Width of the second band of the optical superlattice −5 cos 2x + 12 cos 6x − 10 cos 10x

An atom on the infinite line has H = −d²/dx² + V with V = −5 cos 2x + 12 cos 6x − 10 cos 10x, of period π, in recoil units. Bound the width of band 2, counting the lowest as 1.

Bounds are rounded outwards (lower ones down, upper ones up). Percentages, and bounds on the width for this V, come from the printed numbers.

V is even, so by Floquet theory gap n lies between the levels aₙ and bₙ that grow out of cos nx and sin nx. Band 2 runs from max(a₁, b₁) to min(a₂, b₂), and bounding all four as below shows that these are b₁ and b₂. Subdividing the period proves V ≥ v = −22.3, against −27 from the amplitudes alone.

b₁ is the lowest level among sin x, sin 3x, sin 5x, …, where
V sin x = 2.5 sin x − 2.5 sin 3x − 6 sin 5x + 6 sin 7x + 5 sin 9x − 5 sin 11x
V sin 3x = −2.5 sin x − 6 sin 3x − 2.5 sin 5x + 5 sin 7x + 6 sin 9x − 5 sin 13x
V sin 5x = −6 sin x − 2.5 sin 3x + 5 sin 5x − 2.5 sin 7x + 6 sin 11x − 5 sin 15x
V sin 7x = 6 sin x + 5 sin 3x − 2.5 sin 5x − 2.5 sin 9x + 6 sin 13x − 5 sin 17x
V sin 9x = 5 sin x + 6 sin 3x − 2.5 sin 7x − 2.5 sin 11x + 6 sin 15x − 5 sin 19x
Twice the mean of f(H − E)g, for f and g up to sin 9x, is the matrix

  [3.5 − E, −2.5, −6, 6, 5]
  [−2.5, 3 − E, −2.5, 5, 6]
  [−6, −2.5, 30 − E, −2.5, 0]
  [6, 5, −2.5, 49 − E, −2.5]
  [5, 6, 0, −2.5, 81 − E]

At E = −2.22 its pivots in Gaussian elimination (exact in sign) are 5.72, 4.13, 19.6, 21.9 and −0.187. As one is negative, min–max gives b₁ < −2.22. On the omitted waves H − E ≥ q² + v − E, where q ≥ 11 is the wave number. So the Schur complement is at least the matrix minus Σ uuᵀ/(q² + v − E), with u each wave's column of couplings. For the lower bound take E = −2.41:

omitted | u | denominator
sin 11x | (−5, 0, 6, 0, −2.5) | 121 − 22.3 + 2.41 = 101.11
sin 13x | (0, −5, 0, 6, 0) | 169 − 22.3 + 2.41 = 149.11
sin 15x | (0, 0, −5, 0, 6) | 225 − 22.3 + 2.41 = 205.11
sin 17x | (0, 0, 0, −5, 0) | 289 − 22.3 + 2.41 = 269.11
sin 19x | (0, 0, 0, 0, −5) | 361 − 22.3 + 2.41 = 341.11

The entries that change are
(1, 1): 5.91 − 25/101.11 ≈ 5.66274
(1, 3): −6 + 30/101.11 ≈ −5.70329
(1, 5): 5 − 12.5/101.11 ≈ 4.87637
(2, 2): 5.41 − 25/149.11 ≈ 5.24234
(2, 4): 5 + 30/149.11 ≈ 5.20119
(3, 3): 32.41 − 36/101.11 − 25/205.11 ≈ 31.93207
(3, 5): 0 + 15/101.11 + 30/205.11 ≈ 0.29462
(4, 4): 51.41 − 36/149.11 − 25/269.11 ≈ 51.07567
(5, 5): 83.41 − 6.25/101.11 − 36/205.11 − 25/341.11 ≈ 83.09938

The pivots become 5.66, 4.14, 20.1, 21.3 and 0.690. As none is negative, b₁ ≥ −2.41.

b₂ is the lowest level among sin 2x, sin 4x, sin 6x, …, where
V sin 2x = −8.5 sin 4x + 11 sin 8x − 5 sin 12x
V sin 4x = −8.5 sin 2x + 2.5 sin 6x + 6 sin 10x − 5 sin 14x
V sin 6x = 2.5 sin 4x − 2.5 sin 8x + 6 sin 12x − 5 sin 16x
V sin 8x = 11 sin 2x − 2.5 sin 6x − 2.5 sin 10x + 6 sin 14x − 5 sin 18x
V sin 10x = 6 sin 4x − 2.5 sin 8x − 2.5 sin 12x + 6 sin 16x − 5 sin 20x
Up to sin 10x the matrix is

  [4 − E, −8.5, 0, 11, 0]
  [−8.5, 16 − E, 2.5, 0, 6]
  [0, 2.5, 36 − E, −2.5, 0]
  [11, 0, −2.5, 64 − E, −2.5]
  [0, 6, 0, −2.5, 100 − E]

At E = −2.01 its pivots are 6.01, 5.99, 37.0, 3.27 and −11.0. As one is negative, b₂ < −2.01. For the lower bound take E = −2.25:

omitted | u | denominator
sin 12x | (−5, 0, 6, 0, −2.5) | 144 − 22.3 + 2.25 = 123.95
sin 14x | (0, −5, 0, 6, 0) | 196 − 22.3 + 2.25 = 175.95
sin 16x | (0, 0, −5, 0, 6) | 256 − 22.3 + 2.25 = 235.95
sin 18x | (0, 0, 0, −5, 0) | 324 − 22.3 + 2.25 = 303.95
sin 20x | (0, 0, 0, 0, −5) | 400 − 22.3 + 2.25 = 379.95

The entries that change are
(1, 1): 6.25 − 25/123.95 ≈ 6.04831
(1, 3): 0 + 30/123.95 ≈ 0.24203
(1, 5): 0 − 12.5/123.95 ≈ −0.10085
(2, 2): 18.25 − 25/175.95 ≈ 18.10791
(2, 4): 0 + 30/175.95 ≈ 0.17050
(3, 3): 38.25 − 36/123.95 − 25/235.95 ≈ 37.85361
(3, 5): 0 + 15/123.95 + 30/235.95 ≈ 0.24816
(4, 4): 66.25 − 36/175.95 − 25/303.95 ≈ 65.96315
(5, 5): 102.25 − 6.25/123.95 − 36/235.95 − 25/379.95 ≈ 101.98120

The pivots become 6.05, 6.16, 36.5, 3.50 and 5.21. As none is negative, b₂ ≥ −2.25.

So −0.03 ≤ b₂ − b₁ ≤ 0.4, which gives no useful lower bound on the width. With other numbers of waves in each sector:

waves | b₁ | b₂ | uncertainty/width | time
1 | [−14, 4] | [−12, 5] | 2.1×10⁴% | 3 ms
2 | [−6.4, 0.8] | [−3.0, −0.4] | 5932% | 2 ms
3 | [−3.3, −0.4] | [−3.0, −0.4] | 3329% | 3 ms
4 | [−2.7, −1.4] | [−2.28, −1.93] | 999% | 2 ms
5 | [−2.41, −2.22] | [−2.25, −2.01] | 260% | 4 ms
6 | [−2.40, −2.26] | [−2.224, −2.163] | 122% | 2 ms
7 | [−2.384, −2.369] | [−2.2171, −2.2138] | 11% | 2 ms
8 | [−2.3823, −2.3785] | [−2.2171, −2.2138] | 4.3% | 2 ms
9 | [−2.3821, −2.3808] | [−2.21684, −2.21660] | 0.93% | 3 ms
10 | [−2.382018, −2.381967] | [−2.216823, −2.216751] | 0.074% | 2 ms
11 | [−2.382018, −2.381973] | [−2.216821, −2.216802] | 0.039% | 2 ms
12 | [−2.3820157, −2.3820121] | [−2.21682001, −2.21681960] | 0.0024% | 6 ms
13 | [−2.38201557, −2.38201511] | [−2.21682001, −2.21681962] | 0.00051% | 3 ms

The width therefore lies in [0.16519510, 0.16519595], about 5.5% of the free value 4 − 1.

A band's Wannier function is centred on x = 0 if its two edges have the same parity, and on π/2 otherwise (Kohn, Zak). Certified with up to 24 waves, and rounded outwards:

band | bottom | top | centre
1 | a₀ ≥ −4.542 | a₁ ≤ −4.474 | 0
2 | b₁ ≥ −2.383 | b₂ ≤ −2.216 | 0
3 | a₂ ≥ 4.885 | b₃ ≤ 5.354 | π/2
4 | a₃ ≥ 12.630 | a₄ ≤ 14.312 | 0

Changing one amplitude:

amplitude of cos 10x | width of band 2
10 | [0.268, 0.269]
0 | [0.229, 0.230]
−5 | [0.198, 0.199]
−10 | [0.165, 0.166]
−20 | [0.105, 0.106]
−30 | [0.0624, 0.0625]